A Schur complement for the Ising model in a tilted field on a trigonal bipyramid

The bonds ⟨ij⟩ are 1–2, 1–3, 1–4, 1–5, 2–3, 2–4, 2–5, 3–4, 3–5. With Pauli matrices, H = Σ J ZᵢZⱼ − Σ h Xᵢ − Σ b Zᵢ. Enclose the lowest eigenvalue E₀ for
  (a) J = −3; h = 2; b = 2
  (b) J = 2; h = 1; b = 3

Bounds, including intermediate ones, are rounded outwards (lower ones down, upper ones up). Percentages come from the rounded numbers as printed.

(a) No off-diagonal element is positive, so by Perron–Frobenius some ground state is nonnegative and has every symmetry. Up to the site permutations (1 2 3), (1 2) and (4 5), the amplitudes (with their weights) are ψ₁ on ↑↑↑↑↑ (1), ψ₂ on ↓↑↑↑↑ (3), ψ₃ on ↑↑↑↓↑ (2), ψ₄ on ↓↓↑↑↑ (3), ψ₅ on ↓↑↑↓↑ (6), ψ₆ on ↑↑↑↓↓ (1), ψ₇ on ↓↓↓↑↑ (1), ψ₈ on ↓↓↑↓↑ (6), ψ₉ on ↓↑↑↓↓ (3), ψ₁₀ on ↓↓↓↓↑ (2), ψ₁₁ on ↓↓↑↓↓ (3), ψ₁₂ on ↓↓↓↓↓ (1). The weight w counts the configurations that share an amplitude. H is symmetric for the squared norm Σ wψ², and ⟨H⟩ = Σ wψ(Hψ)/Σ wψ². On the amplitudes, H acts as
  (Hψ)₁ = −37ψ₁ − 6ψ₂ − 4ψ₃
  (Hψ)₂ = −2ψ₁ − 9ψ₂ − 4ψ₄ − 4ψ₅
  (Hψ)₃ = −2ψ₁ − 15ψ₃ − 6ψ₅ − 2ψ₆
  (Hψ)₄ = −4ψ₂ + 7ψ₄ − 2ψ₇ − 4ψ₈
  (Hψ)₅ = −2ψ₂ − 2ψ₃ + ψ₅ − 4ψ₈ − 2ψ₉
  (Hψ)₆ = −4ψ₃ + 7ψ₆ − 6ψ₉
  (Hψ)₇ = −6ψ₄ + 11ψ₇ − 4ψ₁₀
  (Hψ)₈ = −2ψ₄ − 4ψ₅ + 5ψ₈ − 2ψ₁₀ − 2ψ₁₁
  (Hψ)₉ = −4ψ₅ − 2ψ₆ + 11ψ₉ − 4ψ₁₁
  (Hψ)₁₀ = −2ψ₇ − 6ψ₈ − 3ψ₁₀ − 2ψ₁₂
  (Hψ)₁₁ = −4ψ₈ − 4ψ₉ + 3ψ₁₁ − 2ψ₁₂
  (Hψ)₁₂ = −4ψ₁₀ − 6ψ₁₁ − 17ψ₁₂

Single out ψ₁, which has the lowest diagonal entry. Call its index a, and write Hₐₖ for the coefficient of ψₖ in (Hψ)ₐ. The block Q of the other amplitudes has no positive off-diagonal element. So for any positive vector u, it exceeds the diagonal matrix of the ratios dₖ = (Qu)ₖ/uₖ by a sum of squares. Eliminating those amplitudes then proves H ≥ E, if E is below every dₖ and Σₖ HₐₖHₖₐ/(dₖ − E) ≤ Hₐₐ − E. With u = (1, …, 1) the ratios are −17, −23, −3, −9, −3, 1, −5, 1, −13, −7, −27, and E = −38.1 passes:
  12/(−17 + 38.1) + 8/(−23 + 38.1) ≤ 1.0986 ≤ −37 + 38.1 = 1.1.

With u = (3, 4, 1, 1, 1, 1, 1, 1, 1, 1, 1) the ratios are −35/3, −17, −11, −19, −15, 1, −5, 1, −13, −7, −27, and E = −37.85 passes:
  12/(−35/3 + 37.85) + 8/(−17 + 37.85) ≤ 0.8420 ≤ −37 + 37.85 = 0.85.

For an upper bound, ψ = (30, 2, 3, 0, 0, 0, 0, 0, 0, 0, 0, 0) has Hψ = (−1134, −78, −105, −8, −10, −12, 0, 0, 0, 0, 0, 0) and ⟨H⟩ = (−34020 − 468 − 630)/(900 + 12 + 18) = −5853/155 ≤ −37.7612. Second-order perturbation theory, Hₐₐ − Σₖ HₐₖHₖₐ/(Hₖₖ − Hₐₐ), gives −37 − 3/7 − 4/11 ≈ −37.792, within the bounds.

Hence −37.85 ≤ E₀ ≤ −37.7612, a gap of 12% of the trial energy's depth below the best unsymmetrized configuration (at −37). Numerically (uncertified) E₀ ≈ −37.7922, so the lower bound has 65% of the slack.

(b) Now
  (Hψ)₁ = 3ψ₁ − 3ψ₂ − 2ψ₃
  (Hψ)₂ = −ψ₁ − 7ψ₂ − 2ψ₄ − 2ψ₅
  (Hψ)₃ = −ψ₁ − 3ψ₃ − 3ψ₅ − ψ₆
  (Hψ)₄ = −2ψ₂ − 9ψ₄ − ψ₇ − 2ψ₈
  (Hψ)₅ = −ψ₂ − ψ₃ − 5ψ₅ − 2ψ₈ − ψ₉
  (Hψ)₆ = −2ψ₃ − 9ψ₆ − 3ψ₉
  (Hψ)₇ = −3ψ₄ − 3ψ₇ − 2ψ₁₀
  (Hψ)₈ = −ψ₄ − 2ψ₅ + ψ₈ − ψ₁₀ − ψ₁₁
  (Hψ)₉ = −2ψ₅ − ψ₆ − 3ψ₉ − 2ψ₁₁
  (Hψ)₁₀ = −ψ₇ − 3ψ₈ + 15ψ₁₀ − ψ₁₂
  (Hψ)₁₁ = −2ψ₈ − 2ψ₉ + 11ψ₁₁ − ψ₁₂
  (Hψ)₁₂ = −2ψ₁₀ − 3ψ₁₁ + 33ψ₁₂

Single out ψ₄. With u = (7, 26, 6, 8, 13, 16, 5, 4, 2, 1, 1) the ratios are −69/7, −205/26, −31/3, −43/4, −141/13, −13/4, −14/5, −43/4, −1, −8, 26, and E = −10.95 passes:
  4/(−205/26 + 10.95) + 3/(−13/4 + 10.95) + 2/(−14/5 + 10.95) ≤ 1.9400 ≤ −9 + 10.95 = 1.95.

For an upper bound, ψ = (4, 16, 3, 25, 5, 6, 10, 3, 2, 1, 0, 0) has Hψ = (−42, −176, −34, −273, −52, −66, −107, −33, −22, −4, −10, −2) and ⟨H⟩ = (−168 − 8448 − 204 − 20475 − 1560 − 396 − 1070 − 594 − 132 − 8)/(16 + 768 + 18 + 1875 + 150 + 36 + 100 + 54 + 12 + 2) ≤ −10.9056. Second-order perturbation theory gives −9 − 2 − 1/2 − 1/5 = −11.7, provably too low.

Hence −10.95 ≤ E₀ ≤ −10.9056, a gap of 2.3% of the trial energy's depth below the best unsymmetrized configuration (at −9). Numerically E₀ ≈ −10.9142, so the lower bound has 81% of the slack.